Intermediate Hamiltonians for the Hellmann pseudopotential in two dimensions

In the continuum in two dimensions, H = −½∇² + V(r) in atomic units, with V(r) = −1/r + 0.5e^(−0.5r)/r. Bound the lowest level E with m = 0 and with |m| = 1, by splitting off a solvable Coulomb Hamiltonian H₀ and projecting the rest on N functions. Errors, in brackets, are relative to the binding energy.

Bounds are rounded outwards (lower ones down, upper ones up), and the Sturmians' κ and Z in the safe direction. Errors come from the printed numbers.

Write H = H₀ + W with W > 0. By Cauchy–Schwarz, W ≥ Σ|i⟩(B⁻¹)ᵢⱼ⟨j| for any N functions, where Bᵢⱼ = ⟨i|1/W|j⟩. Bazley takes H₀'s lowest eigenstates, so the levels are bounded below by those of an N×N matrix, but capped at the first level of H₀ that is left out. Ritz's upper bound uses ⟨i|W|j⟩ in place of B⁻¹. Integrals and eigenvalues are enclosed in interval arithmetic, and errors are measured from the middle of a validated node count's interval. The tables give that matrix's lowest eigenvalue, the cap, and the resulting bounds.

For m = 0, −0.700980427 < E < −0.700980426, and the next level is between −0.1449 and −0.1448. The base potential −1.05/r leaves W = 0.05/r + 0.5e^(−0.5r)/r. H₀'s levels begin −2.205, −0.245 and −0.0882, and its first two reduced radial functions are √r e^(−21r/10) and (1 − 7r/5)√r e^(−7r/10). In the first, ⟨1/W⟩ ≈ 1.208037, whose inverse 0.827789 replaces ⟨W⟩ = 9807/4700 ≈ 2.08660. For N = 2, with normalized functions, B ≈ [[1.208037, −0.6989510], [−0.6989510, 28.41505]] and B⁻¹ ≈ [[0.839740, 0.0206559], [0.0206559, 0.0357007]].
N | matrix's lowest | cap | lower | Ritz | lower, next level
1 | −1.3772 | −0.245 | −1.378 (97%) | −0.118 (83%) | −0.245 (69%)
2 | −1.3656 | −0.0882 | −1.366 (95%) | −0.443 (37%) | −0.209 (44%)
3 | −1.3626 | −0.045 | −1.363 (94%) | −0.457 (35%) | −0.205 (42%)
4 | −1.3614 | −49/1800 | −1.362 (94%) | −0.462 (34%) | −0.204 (41%)
6 | −1.3606 | −441/33800 | −1.361 (94%) | −0.465 (34%) | −0.203 (40%)

Bound Coulomb states are not complete, but the Sturmians Sₙ, which are √r e^(−κr) times Laguerre polynomials orthonormal in the weight 1/r, are. With a base −Z/r, they make H₀ + ½κ² diagonal, with entries κ(n + 0.5) − Z for n = 0, 1, …. Projecting W on Sₙ/r then proves E ≥ −½κ² if that diagonal plus B⁻¹ is positive, and no omitted entry is negative. Any Z ≥ 1 keeps W positive, and Z is taken about as large as the omitted entries allow. The Ritz column uses its own κ, at which −½κ² is its result. For N = 1, κ = 1.184126 and Z = 1.77 give the entries −1.177937 and 0.006189, and B⁻¹ ≈ 1.17793745 lifts the first to 4.5×10⁻⁷. For N = 2, κ = 1.1840451 and Z = 2.9 give the entries −2.30797745, −1.12393235 and 0.06011275. Then B ≈ [[0.43281941828, −0.014109910575], [−0.014109910575, 0.45728123690]], and the sum [[0.0047813564, 0.071362692], [0.071362692, 1.0651077]] has determinant 2.6×10⁻⁸.
N | κ | Z | lower | Sturmian Ritz | time
1 | 1.184126 | 1.77 | −0.701078 (0.014%) | −0.690 (1.6%) | 50 ms
2 | 1.1840451 | 2.9 | −0.70098140 (0.00014%) | −0.700948 (0.0046%) | 90 ms
From below, one Sturmian beats the best result with six bound states.

For |m| = 1, −0.159912301 < E < −0.159912299, and the next level is between −0.06710 and −0.06709. With the base −1.05/r, H₀'s levels begin −0.245, −0.0882 and −0.045, and its first two reduced radial functions are r^(3/2) e^(−7r/10) and (1 − 7r/25)r^(3/2) e^(−21r/50). In the first, ⟨1/W⟩ ≈ 21.8972, whose inverse 0.0456679 replaces ⟨W⟩ = 80031/685900 ≈ 0.116680. For N = 2, with normalized functions, B ≈ [[21.89723, −19.51706], [−19.51706, 150.1972]] and B⁻¹ ≈ [[0.0516499, 0.00671154], [0.00671154, 0.00753003]].
N | matrix's lowest | cap | lower | Ritz | lower, next level
1 | −0.1993 | −0.0882 | −0.200 (25%) | −0.128 (20%) | −0.0882 (31%)
2 | −0.1937 | −0.045 | −0.194 (21%) | −0.147 (8.1%) | −0.0803 (20%)
3 | −0.1919 | −49/1800 | −0.192 (20%) | −0.149 (6.8%) | −0.0794 (18%)
4 | −0.1911 | −441/24200 | −0.192 (20%) | −0.1506 (5.8%) | −0.0790 (18%)
6 | −0.1904 | −0.0098 | −0.191 (19%) | −0.1512 (5.4%) | −0.0787 (17%)

The deeper base −4.1/r, tuned for N = 6, has the levels −1681/450, −1.3448 and −1681/2450. In its lowest state, ⟨1/W⟩ ≈ 0.2138435, whose inverse 4.67632 replaces ⟨W⟩ ≈ 6.34961. For N = 2, with normalized functions, B ≈ [[0.2138435, −0.08307563], [−0.08307563, 0.6752596]] and B⁻¹ ≈ [[4.91104, 0.604194], [0.604194, 1.55524]].
N | matrix's lowest | cap | lower | Ritz | lower, next level
1 | 0.941 | −1.3448 | −1.35 (744%) | 2.62 (1740%) | −1.35 (1910%)
2 | −0.0803 | −1681/2450 | −0.687 (330%) | −0.030 (81%) | −0.687 (924%)
3 | −0.15714 | −1681/4050 | −0.416 (160%) | −0.1528 (4.4%) | −0.416 (520%)
4 | −0.160531 | −1681/6050 | −0.278 (74%) | −0.15931 (0.38%) | −0.278 (314%)
6 | −0.160547 | −0.149422 | −0.16055 (0.40%) | −0.15935 (0.35%) | −0.1495 (123%)
The cap sets the lower bound on E at N = 1, 2, 3 and 4.

With Sturmians, the entries are κ(n + 1.5) − Z. For N = 1, κ = 0.56593 and Z = 1.41 give the entries −0.561105 and 0.004825, and B⁻¹ ≈ 0.5611144 lifts the first to 9.4×10⁻⁶. For N = 2, κ = 0.5655384 and Z = 1.97 give the entries −1.1216924, −0.556154 and 0.0093844. Then B ≈ [[0.886046889, −0.0690729563], [−0.0690729563, 0.924734408]], and the sum [[0.013526355, 0.084795066], [0.084795066, 0.53157134]] has determinant 1.9×10⁻⁸.
N | κ | Z | lower | Sturmian Ritz | time
1 | 0.56593 | 1.41 | −0.16014 (0.14%) | −0.1551 (3.0%) | 30 ms
2 | 0.5655384 | 1.97 | −0.1599169 (0.0029%) | −0.15974 (0.11%) | 70 ms
3 | 0.56553075 | 2.5 | −0.15991252 (0.00014%) | −0.1599064 (0.0037%) | 0.2 s
From below, one Sturmian beats the best result with six bound states.